Closed-form bounds for a C₂₃H₁₅ radical with five hexagons in the Hubbard model

The molecule is C₂₃H₁₅, with the SMILES [CH2]c1ccc2ccc3cccc4c(-c5ccccc5)cc1c2c34. Its 23 carbons, numbered in that order, have one π orbital each, and the 27 bonds are 1–2–…–19, 20–21–22–23, 2–21, 5–22, 8–23, 12–23, 13–20 and 14–19. The Hamiltonian is H = −t Σ hᵢⱼ + U Σ nᵢ↑nᵢ↓, where hᵢⱼ = Σσ (c†ᵢσ cⱼσ + h.c.) hops along a bond. Here t = 1 and U = 3, so energies are in units of t.

We bracket E₀, the lowest energy of this finite lattice model with 23 π electrons, from the bond graph and its spectrum. Working figures are rounded, while bounds come from interval arithmetic.

Bounds are rounded outwards (lower ones down, upper ones up), and working figures to the nearest. Gaps and percentages come from the printed bounds, and a percentage after “at least” is rounded down.

The graph is bipartite, with the 12 atoms 1, 3, 5, 7, 9, 11, 13, 15, 17, 19, 21 and 23 on one sublattice and 11 on the other, so by Lieb's theorem the ground state has spin 1/2. Its adjacency matrix A has one zero eigenvalue, and the others are ±x, where y = x² solves y¹¹ − 27y¹⁰ + 311y⁹ − … − 423 = 0. So x = 2.5821, 2.1795, 2.0479, 1.7930, 1.4828, 1.2969, 1.2106, 1, 0.9246, 0.7984 and 0.5791. Dropping the repulsion gives E₀ ≥ −2Σx ≥ −31.790.

At half filling the repulsion equals 1.5Σ(nᵢ − 1)². Give each atom all of its repulsion and half of each hop. Its d neighbours act as one orbital with hopping √d/2, so that star's lowest energy is 0.75 − √(0.5625 + d). With one of degree 1, 13 of degree 2 and nine of degree 3, E₀ ≥ −0.5000 − 13×0.8508 − 9×1.1375 = −21.7979.

Langer and Mattis's bound splits H − 17.25 by spin, into two copies of Tσ + 0.75Σsᵢ(nᵢσ − ½), where Tσ is one spin's hopping and sᵢ = 2nᵢ,−σ − 1 = ±1 is conserved. With s the diagonal matrix of those signs, each is at least −½tr√(A² + 0.5625 − 0.75(As + sA)). Changing sign on one sublattice reverses only the last term, so by concavity it can be dropped:
E₀ ≥ 17.25 − tr√(A² + 0.5625) ≈ 17.25 − 2(2.6888 + 2.3049 + 2.1809 + 1.9435 + 1.6617 + 1.4981 + 1.4241 + 1.2500 + 1.1905 + 1.0954 + 0.9476) − 0.75 = −19.8710, and the certified bound is E₀ ≥ −19.872.

For upper bounds, let the two spins fill the negative levels of −A with opposite staggered potentials ±Δ. At Δ = 0.8, with ω = √(x² + Δ²), each eigenvalue ±x contributes −x²/ω to the hopping energy and Δ/ω to the total staggered moment.

x | eigenvalues | ω | x²/ω | Δ/ω
2.5821 | 2 | 2.7032 | 2.4664 | 0.2959
2.1795 | 2 | 2.3217 | 2.0460 | 0.3446
2.0479 | 2 | 2.1986 | 1.9075 | 0.3639
1.7930 | 2 | 1.9634 | 1.6374 | 0.4075
1.4828 | 2 | 1.6848 | 1.3050 | 0.4748
1.2969 | 2 | 1.5238 | 1.1038 | 0.5250
1.2106 | 2 | 1.4511 | 1.0100 | 0.5513
1.0000 | 2 | 1.2806 | 0.7809 | 0.6247
0.9246 | 2 | 1.2227 | 0.6992 | 0.6543
0.7984 | 2 | 1.1302 | 0.5640 | 0.7078
0.5791 | 2 | 0.9876 | 0.3396 | 0.8100
0.0000 | 1 | 0.8000 | 0.0000 | 1.0000

The hopping energy is −27.7196, and the moment per atom is m = 0.54433. Each atom's double occupancy is (1 − mᵢ²)/4, and uneven moments only lower the total, so this spin-density wave's repulsion is at most 17.25(1 − m²) ≈ 12.1389, and E₀ ≤ −15.580. A self-consistent unrestricted determinant reaches −15.660, with |n↑ − n↓| = 0.81 (1), 0.60 (3, 4, 9, 20), 0.59 (6, 7, 11), 0.58 (15, 19), 0.57 (17), 0.56 (10, 16, 18), 0.51 (13), 0.49 (2), 0.48 (14, 21), 0.47 (5, 12) and 0.46 (8, 22, 23) on the atoms in brackets.

A product of singlets puts the six-electron ground state on the hexagons {2, 3, 4, 5, 21, 22}, {8, 9, 10, 11, 12, 23} and {14, 15, 16, 17, 18, 19} (at most −4.4333 each) and the two-electron one on 6–7 and 13–20 (1.5 − √6.25 = −1.0000 each), and leaves one electron on atom 1. The other seven bonds average to zero, so E₀ ≤ −15.299.

With the unrestricted determinant, −19.872 ≤ E₀ ≤ −15.660, a gap of 27% of that state's binding energy from separate atoms. A matrix-product state of bond dimension 200 reaches −18.015, so at least 55% of that gap is on the upper side. Redoing the closed-form constructions at other U gives:

U | E₀ ≥ | ≤ spin-density wave | ≤ product of singlets | gap to the best of these
0.5 | −29.184 | −28.920 | −25.356 | 0.91%
1 | −26.857 | −26.056 | −22.926 | 3.1%
2 | −22.954 | −20.394 | −18.700 | 13%
4 | −17.414 | −12.363 | −12.662 | 38%
8 | −11.319 | −6.588 | −7.088 | 60%
16 | −6.386 | −3.353 | −3.673 | 74%